Width of the first band of the optical superlattice 4 cos 4x + 2.5 cos 6x

An atom on the infinite line has H = −d²/dx² + V with V = 4 cos 4x + 2.5 cos 6x, of period π, in recoil units. Bound the width of band 1, counting the lowest as 1.

Bounds are rounded outwards (lower ones down, upper ones up). Percentages, and bounds on the width for this V, come from the printed numbers.

V is even, so by Floquet theory gap n lies between the levels aₙ and bₙ that grow out of cos nx and sin nx. Band 1 runs from a₀ to min(a₁, b₁), and bounding all three as below shows that these are a₀ and a₁. Subdividing the period proves V ≥ v = −5.27, against −6.5 from the amplitudes alone.

a₀ is the lowest level among 1, cos 2x, cos 4x, …, where
V × 1 = 4 cos 4x + 2.5 cos 6x
V cos 2x = 2 cos 2x + 1.25 cos 4x + 2 cos 6x + 1.25 cos 8x
V cos 4x = 2 + 1.25 cos 2x + 2 cos 8x + 1.25 cos 10x
V cos 6x = 1.25 + 2 cos 2x + 2 cos 10x + 1.25 cos 12x
Twice the mean of f(H − E)g, for f and g up to cos 6x, is the matrix

  [−2E, 0, 4, 2.5]
  [0, 6 − E, 1.25, 2]
  [4, 1.25, 16 − E, 0]
  [2.5, 2, 0, 36 − E]

At E = −0.5828 its pivots in Gaussian elimination (exact in sign) are 1.17, 6.58, 2.62 and −0.0386. As one is negative, min–max gives a₀ < −0.5828. On the omitted waves H − E ≥ q² + v − E, where q ≥ 8 is the wave number. So the Schur complement is at least the matrix minus Σ uuᵀ/(q² + v − E), with u each wave's column of couplings. For the lower bound take E = −0.5854:

omitted | u | denominator
cos 8x | (0, 1.25, 2, 0) | 64 − 5.27 + 0.5854 = 59.3154
cos 10x | (0, 0, 1.25, 2) | 100 − 5.27 + 0.5854 = 95.3154
cos 12x | (0, 0, 0, 1.25) | 144 − 5.27 + 0.5854 = 139.3154

The entries that change are
(2, 2): 6.5854 − 1.5625/59.3154 ≈ 6.55906
(2, 3): 1.25 − 2.5/59.3154 ≈ 1.20785
(3, 3): 16.5854 − 4/59.3154 − 1.5625/95.3154 ≈ 16.50157
(3, 4): 0 − 2.5/95.3154 ≈ −0.02623
(4, 4): 36.5854 − 4/95.3154 − 1.5625/139.3154 ≈ 36.53222

The pivots become 1.17, 6.56, 2.61 and 0.0299. As none is negative, a₀ ≥ −0.5854.

a₁ is the lowest level among cos x, cos 3x, cos 5x, …, where
V cos x = 2 cos 3x + 3.25 cos 5x + 1.25 cos 7x
V cos 3x = 2 cos x + 1.25 cos 3x + 2 cos 7x + 1.25 cos 9x
V cos 5x = 3.25 cos x + 2 cos 9x + 1.25 cos 11x
V cos 7x = 1.25 cos x + 2 cos 3x + 2 cos 11x + 1.25 cos 13x
Up to cos 7x the matrix is

  [1 − E, 2, 3.25, 1.25]
  [2, 10.25 − E, 0, 2]
  [3.25, 0, 25 − E, 0]
  [1.25, 2, 0, 49 − E]

At E = 0.1632 its pivots are 0.837, 5.31, 0.844 and −0.228. As one is negative, a₁ < 0.1632. For the lower bound take E = 0.1595:

omitted | u | denominator
cos 9x | (0, 1.25, 2, 0) | 81 − 5.27 − 0.1595 = 75.5705
cos 11x | (0, 0, 1.25, 2) | 121 − 5.27 − 0.1595 = 115.5705
cos 13x | (0, 0, 0, 1.25) | 169 − 5.27 − 0.1595 = 163.5705

The entries that change are
(2, 2): 10.0905 − 1.5625/75.5705 ≈ 10.06982
(2, 3): 0 − 2.5/75.5705 ≈ −0.03308
(3, 3): 24.8405 − 4/75.5705 − 1.5625/115.5705 ≈ 24.77405
(3, 4): 0 − 2.5/115.5705 ≈ −0.02163
(4, 4): 48.8405 − 4/115.5705 − 1.5625/163.5705 ≈ 48.79634

The pivots become 0.841, 5.31, 0.849 and 0.310. As none is negative, a₁ ≥ 0.1595.

So 0.7423 ≤ a₁ − a₀ ≤ 0.7486. With other numbers of waves in each sector:

waves | a₀ | a₁ | uncertainty/width | time
1 | [−1.3, 0.1] | [−0.6, 1.1] | 416% | 3 ms
2 | [−0.82, 0.01] | [0.05, 0.59] | 184% | 3 ms
3 | [−0.61, −0.49] | [0.157, 0.178] | 19% | 2 ms
4 | [−0.5854, −0.5828] | [0.1595, 0.1632] | 0.85% | 9 ms
5 | [−0.5853, −0.5841] | [0.15980, 0.16014] | 0.21% | 2 ms
6 | [−0.585152, −0.585129] | [0.1598183, 0.1598195] | 0.0032% | 2 ms
7 | [−0.58515068, −0.58514985] | [0.15981838, 0.15981894] | 0.00019% | 2 ms

The width therefore lies in [0.74496823, 0.74496962], about 74% of the free value 1 − 0.

A band's Wannier function is centred on x = 0 if its two edges have the same parity, and on π/2 otherwise (Kohn, Zak). Certified with up to 24 waves, and rounded outwards:

band | bottom | top | centre
1 | a₀ ≥ −0.59 | a₁ ≤ 0.16 | 0
2 | b₁ ≥ 0.36 | b₂ ≤ 1.75 | 0
3 | a₂ ≥ 5.72 | b₃ ≤ 8.22 | π/2

Changing one amplitude:

amplitude of cos 6x | width of band 1
−2.5 | [0.744, 0.745]
0 | [0.856, 0.857]
1.25 | [0.801, 0.802]
2.5 | [0.744, 0.745]
5 | [0.628, 0.629]
7.5 | [0.516, 0.517]